Gap of a frustration-free condensate with 4 modes

N bosons with annihilators a, b, c, d have the Hamiltonian H/N, where H = B₁†B₁ + B₂†B₂ + B₃†B₃ + 3B₄†B₄ + 3B₅†B₅ + 2B₆†B₆ and
B₁ = 2ab − bd
B₂ = 2ac − ad
B₃ = 2ac − bd
B₄ = 2ac − cd
B₅ = b² − c²
B₆ = 4c² − d²
Bound the least nonzero level Δ as N → ∞.

All bounds are rounded outwards (lower ones down, upper ones up). The percentage width comes from the printed bounds.

H is a sum of positive terms hᵢⱼ, one for each pair of particles. On monomials in the creation operators it acts by differentiation, and is an integer matrix. Two particles: H = [[4,0,0,−2,0], [0,20,−2,−2,−6], [0,−2,1,0,0], [−2,−2,0,2,0], [0,−6,0,0,3]] on ab,ac,ad,bd,cd; H = [[6,−6,0], [−6,70,−16], [0,−16,4]] on b²,c²,d²; and H = 0 on any other pair. So a pair term has norm at most 74.177.

Upper bounds. A condensate φ on which every B vanishes has zero energy. Move one boson to an eigenvector of the weighted sum of ∇B∇Bᵀ/|φ|². That state is an eigenstate of H/N up to an error of order 1/√N, so each nonzero eigenvalue x is at least Δ. For example, by amplitudes a:b:c:d,
1:0:0:0 has [[0,0,0,0], [0,4,0,0], [0,0,20,−2], [0,0,−2,1]], x(x − 4)(x² − 21x + 16) = 0, so Δ ≤ (21 − √377)/2 ≤ 0.7918.
1:1:1:2 has [[20,−4,4,−10], [−4,16,−16,2], [4,−16,148,−68], [−10,2,−68,38]]/7, x(49x³ − 1554x² + 7624x − 10032) = 0, so Δ ≤ 2.409.

Lower bounds. H² sums products of pair terms that coincide (≥ 0), share one particle (T) or are disjoint (R ≥ 0). If T + tR ≥ κH for n particles and some fixed t, averaging over the n-subsets of N particles gives T + tR(n − 3)/(N − 3) ≥ κH(N − 2)/(n − 2). For large N the left side is at most H², so Δ ≥ κ/(n − 2).

Lower bounds on Δ as n grows. Knabe's version uses only the n-particle gap ε and the pair term's norm, and the other columns are κ/(n − 2):
n | largest matrix | gap ε of H ≥ | Knabe (ε − 74.177)/(n − 2) | t = 0 | t = 1 | t = 100 | seconds
3 | 19 | 0.8023 | none | fails (≈ −28) | fails (≈ −28) | fails (≈ −28) | 0.02
4 | 34 | 2.11 | none | fails (≈ −14) | fails (≈ −13) | fails (≈ −3.0) | 0.02
5 | 55 | 3.104 | none | fails (≈ −9.3) | fails (≈ −6.5) | 0.718 | 0.03
7 | 119 | 4.696 | none | fails (≈ −5.4) | fails (≈ −1.8) | 0.775 | 0.06
10 | 285 | 7.078 | none | fails (≈ −2.9) | 0.128 | 0.7831 | 0.4

So 0.7831 ≤ Δ ≤ 0.7918, a width of 1.1% of the upper bound. A worst state (uncertified) at n = 10, t = 100 has mean composition 90:≈0:<1:10%, against 100:0:0:0% for the best condensate above.